Ground-state bootstrap of four planar rotors with cosine coupling

The angles φⱼ have period 2π, and nⱼ = −i ∂/∂φⱼ has no cut-off. H = n₁² + n₂² + 2n₃² + 0.5n₄² + V, with
  V = −2 cos(φ₁ + φ₂) − cos(φ₁ − φ₃) − 2 cos(φ₂ − φ₃) − 4 cos(φ₃ − φ₄).
Bound the ground energy E₀ on both sides.

Bounds are rounded outwards (lower ones down, upper ones up). Gaps and growth factors come from the printed numbers.

The ground state is invariant under (φ₁, φ₂, φ₃, φ₄) → (−φ₁, −φ₂, −φ₃, −φ₄) and (φ₁, φ₂, φ₃, φ₄) → (φ₁ + π, φ₂ + π, φ₃ + π, φ₄ + π). For an angle θ, write i[H, θ] = 2κm with [θ, m] = i, and V′ = i[m, V]. The stationarity of m sin tθ is the recursion 2κt⟨m cos tθ m⟩ = ⟨V′ sin tθ⟩ − ½κt³⟨cos tθ⟩. For instance, at t = 1:
  θ = φ₁ + φ₂: κ = 2, m = 0.5n₁ + 0.5n₂, V′ = 2 sin(φ₁ + φ₂) + 0.5 sin(φ₁ − φ₃) + sin(φ₂ − φ₃)
    ⟨m cos θ m⟩ = (4 − 4⟨cos(φ₁ + φ₂)⟩ + 2⟨cos(φ₁ + φ₃)⟩ + ⟨cos(φ₂ + φ₃)⟩ − 4⟨cos(2φ₁ + 2φ₂)⟩ − ⟨cos(2φ₁ + φ₂ − φ₃)⟩ − 2⟨cos(φ₁ + 2φ₂ − φ₃)⟩)/16
  θ = φ₁ − φ₃: κ = 3, m = (n₁ − 2n₃)/3, V′ = (2 sin(φ₁ + φ₂) + 3 sin(φ₁ − φ₃) + 4 sin(φ₂ − φ₃) − 8 sin(φ₃ − φ₄))/3
    ⟨m cos θ m⟩ = (3 + 8⟨cos(φ₁ − φ₄)⟩ − 9⟨cos(φ₁ − φ₃)⟩ + 4⟨cos(φ₁ − φ₂)⟩ + 2⟨cos(φ₂ + φ₃)⟩ − 2⟨cos(2φ₁ + φ₂ − φ₃)⟩ − 3⟨cos(2φ₁ − 2φ₃)⟩ − 4⟨cos(φ₁ + φ₂ − 2φ₃)⟩ − 8⟨cos(φ₁ − 2φ₃ + φ₄)⟩)/36

For a real periodic F, H is the local energy ε = (H exp F)/exp F plus a positive form in the operators ∂ⱼ − ∂ⱼF. Take
  F = 0.5 cos(φ₁ + φ₂) + 0.1 cos(φ₁ − φ₃) + 0.3 cos(φ₂ − φ₃) + 0.7 cos(φ₃ − φ₄)
  ∂₁F = −0.5 sin(φ₁ + φ₂) − 0.1 sin(φ₁ − φ₃)
  ∂₂F = −0.5 sin(φ₁ + φ₂) − 0.3 sin(φ₂ − φ₃)
  ∂₃F = 0.1 sin(φ₁ − φ₃) + 0.3 sin(φ₂ − φ₃) − 0.7 sin(φ₃ − φ₄)
  ∂₄F = 0.7 sin(φ₃ − φ₄)
  ε = −1.0125 − cos(φ₁ + φ₂) − 0.15 cos(φ₁ + φ₃) − 0.14 cos(φ₁ − φ₄) − 0.7 cos(φ₁ − φ₃) − 0.06 cos(φ₁ − φ₂) − 0.05 cos(φ₂ + φ₃) − 0.42 cos(φ₂ − φ₄) − 1.1 cos(φ₂ − φ₃) − 2.25 cos(φ₃ − φ₄) + 0.25 cos(2φ₁ + 2φ₂) + 0.05 cos(2φ₁ + φ₂ − φ₃) + 0.015 cos(2φ₁ − 2φ₃) + 0.15 cos(φ₁ + 2φ₂ − φ₃) + 0.06 cos(φ₁ + φ₂ − 2φ₃) + 0.14 cos(φ₁ − 2φ₃ + φ₄) + 0.135 cos(2φ₂ − 2φ₃) + 0.42 cos(φ₂ − 2φ₃ + φ₄) + 0.6125 cos(2φ₃ − 2φ₄)
A sum of squares proves ε ≥ −5.5, so E₀ ≥ −5.5.

At level L, an operator O combines products of up to L of V's exponentials, and of up to L − 1 with one nⱼ. Every state has ⟨O†O⟩ ≥ 0, and the ground state is stationary and has ⟨O†[H, O]⟩ ≥ 0 too. The least and greatest ⟨H⟩ that they allow bound E₀, by exactly checked semidefinite duals. The gap is from the lower bound to the best trial energy, relative to the energy gained from V, −E₀ ≈ 3.80.

L | operators | lower, from ⟨O†O⟩ alone | lower | upper | gap | seconds
1 | 13 | −4.58 | −4.36 | none | 0.15 | 0.09
2 | 77 | −3.91 | −3.850 | 1.01 | 0.013 | 27

Trial states give E₀ ≤ −3.31 (a product state) and E₀ ≤ −3.800 (all |nⱼ| ≤ 6). With constraints left out at level 2:

restriction | lower | distance from the best trial energy grows by
no exponential multiplies an nⱼ | −3.98 | ×3.6
only multiples of one term's angle | −3.868 | ×1.4
⟨O†[H, O]⟩ ≥ 0 only at level 1, stationarity kept | −3.896 | ×1.9

The constraints bound other means too. The last two columns are uncertified.

mean of | certified at level 2, with ⟨H⟩ ≤ the trial energy | an optimum of ⟨O†O⟩ ≥ 0 at level 1 | product state
cos(φ₁ + φ₂) | [0.586, 0.686] | 0.67 | 0.61
cos(φ₁ − φ₃) | [0.37, 0.56] | 0.56 | 0.61
cos(φ₂ − φ₃) | [0.562, 0.653] | 0.65 | 0.63
cos(φ₃ − φ₄) | [0.712, 0.751] | 0.74 | 0.68

Second-order perturbation theory gives −5.03, which is provably too low. The harmonic approximation min V + ½Σω, with min V ≈ −9 and ω ≈ 1.05, 1.71, 3.13, 5.67, gives −3.22, which is provably too high.